Rabi-coupled bosons on the dimerized chain at filling 1/2

Each site of the infinite dimerized chain (odd and even bonds alternate) holds any number of bosons a and b, with n = n_a + n_b. A site has 1 odd bond and 1 even bond.
H = −Σ_odd K_ij − 3 Σ_even K_ij + Σ u_i, with K_ij = a_i†a_j + b_i†b_j + h.c. and u = 15n_a(n_a − 1) + 15n_b(n_b − 1) + 60n_a n_b − (a†b + b†a).
Bound e, the lowest energy per site at mean density ⟨n⟩ = 1/2.

Bounds and percentage ranges are rounded outwards (lower ends down, upper ends up). Gaps and other percentages come from the printed numbers.

Anderson's bound writes H as a sum of overlapping cluster Hamiltonians h, each at least its lowest level. Single bonds need no chemical potential here. Each h conserves N = Σ n, so small N can be diagonalized (levels at or near the minimum are rounded down, to certified floors). For the tail of large N, h is bounded by a sum of one-site floors, since ±K_ij ≤ n_i + n_j, and minimizing over the composition, with a†b + b†a ≤ n, gives u ≥ 15n² − 16n.
An odd bond has h = −K₁₂ + ¼(u₁ + u₂). On |b, b⟩, |a, b⟩, |a, a⟩, |b², 0⟩, |ab, 0⟩, |a², 0⟩ (symmetrized) it is [0, −¼√2, 0, −2, 0, 0; −¼√2, 0, −¼√2, 0, −2, 0; 0, −¼√2, 0, 0, 0, −2; −2, 0, 0, 15/2, −¼√2, 0; 0, −2, 0, −¼√2, 15, −¼√2; 0, 0, −2, 0, −¼√2, 15/2]. For N = 0…2 the lowest levels are 0, −1.2501, −0.892. For whole n the floor is 3.75n² − 5n ≥ 5n − 6.25 on each end, so h ≥ 5N − 12.5, which is at least 2.5 from N = 3 on.
An even bond has 3 times the h of an odd bond.
So e ≥ 1/2 × (−1.2501) + 1/2 × (−3.7503) ≥ −2.501.

For the star of bonds around a site, let h be 0.51u + 0.93n at the centre, plus 0.22u + 0.27n − 0.5K for its odd neighbour, plus 0.27u + 0.63n − 1.5K for its even neighbour. For N = 0…3 the lowest levels are 0, −1.2108, −1.209, 0.126. For whole n the floor is 7.65n² − 9.23n ≥ 8n − 9.58 on the centre, 3.3n² − 3.75n ≥ 8n − 10.3 on one tip and 4.05n² − 5.19n ≥ 8n − 10.18 on one tip, so h ≥ 8N − 30.06, which is at least 1.94 from N = 4 on. The stars add up to H with u replaced by u + 1.83n, so e ≥ −0.915 − 1.2108 ≥ −2.126.

Trial states bound e from above. The best Gutzwiller product of one-site states that was found has probabilities P(0), P(1), … ≈ 0.503, 0.494, 0.003, <0.001, … with |⟨a⟩| = 0.39 and |⟨b⟩| = 0.39. From its unrounded amplitudes, on-site energy −0.3965 and hopping −1.2055 give e ≤ −1.602. Products of clusters of 2 sites, holding all the even bonds, give −1.999. Matrix-product states of bond dimension 2, 4, 8 and 12 give −2.034, −2.070, −2.070 and −2.071.

In the table, a cluster's bonds first have equal weights within a class, each with its share of its ends. Then each u, n and bond gets its own weight. The chemical potential is optimized for every entry. Sectors up to the listed N are certified one by one, on symmetric states, which hold the lowest level by Perron–Frobenius. Gaps from the reweighted bounds to −2.071 are relative to T = 1.60, the size of the hopping energy in the matrix-product state.
clusters | sites | N ≤ | states in the largest sector | e ≥ (equal) | e ≥ (reweighted) | gap | seconds
bonds | 2, 2 | 18 | 670 | −2.501 | −2.501 | 27% | 0.9
stars | 3 | 5 | 252 | −2.129 | −2.125 | 3.4% | 0.3
4 consecutive sites | 4, 4 | 6 | 868 | −2.159 | −2.124 | 3.3% | 0.8
5 consecutive sites | 5 | 8 | 24310 | −2.102 | −2.084 | 0.81% | 7
6 consecutive sites | 6, 6 | 9 | 83980 | −2.109 | −2.084 | 0.81% | 71

Once averaged over the lattice's symmetries, a state has the same ⟨n⟩, ⟨u⟩ and ⟨K⟩ throughout each class, and reweighting exploits that. The optimum of the equally weighted 6 consecutive sites has these uncertified averages:
part | averages | its best share of the class's u or K
α: 2 sites of degree 1 | ⟨n⟩ = 0.50, ⟨u⟩ = −0.404 | 0.05
β: 2 sites of degree 2 | ⟨n⟩ = 0.51, ⟨u⟩ = −0.446 | 0.17
γ: 2 sites of degree 2 | ⟨n⟩ = 0.50, ⟨u⟩ = −0.446 | 0.25
2 odd bonds α–β | ⟨K⟩ = 0.58 | 0.21
2 even bonds β–γ | ⟨K⟩ = 0.91 | 0.47
1 odd bond γ–γ | ⟨K⟩ = 0.42 | 0.26
δ: 2 sites of degree 1 | ⟨n⟩ = 0.51, ⟨u⟩ = −0.502 | 0.02
ε: 2 sites of degree 2 | ⟨n⟩ = 0.49, ⟨u⟩ = −0.468 | 0.15
ζ: 2 sites of degree 2 | ⟨n⟩ = 0.50, ⟨u⟩ = −0.472 | 0.36
2 even bonds δ–ε | ⟨K⟩ = 0.99 | 0.10
2 odd bonds ε–ζ | ⟨K⟩ = 0.28 | 0.53
1 even bond ζ–ζ | ⟨K⟩ = 0.97 | 0.43
After reweighting, ⟨u⟩ = −0.466 on sites, ⟨K⟩ = 0.35 on odd bonds and ⟨K⟩ = 0.96 on even bonds. Leaving the weights of n, of u or of the bonds unoptimized gives −2.088, −2.090 or −2.105. With all weights free, also making equivalent sites agree on every P(n) up to n = 4 adds nothing visible. Thus −2.084 ≤ e ≤ −2.071, and the Gutzwiller bound is too high by 29% to 31% of T.

With the hopping scaled by s, using reweighted 4 consecutive sites:
s | e ≥ | Gutzwiller e ≤
1/4 | −0.899 | −0.756
1/2 | −1.302 | −1.025
3/4 | −1.710 | −1.307
5/4 | −2.542 | −1.909
3/2 | −2.965 | −2.230
2 | −3.823 | −2.906
As e is concave in s, the true hopping energy at s = 1 is at least (−3.823 + 2.071)/1 = −1.752 and at most (−2.071 + 0.899)/0.75 < −1.562.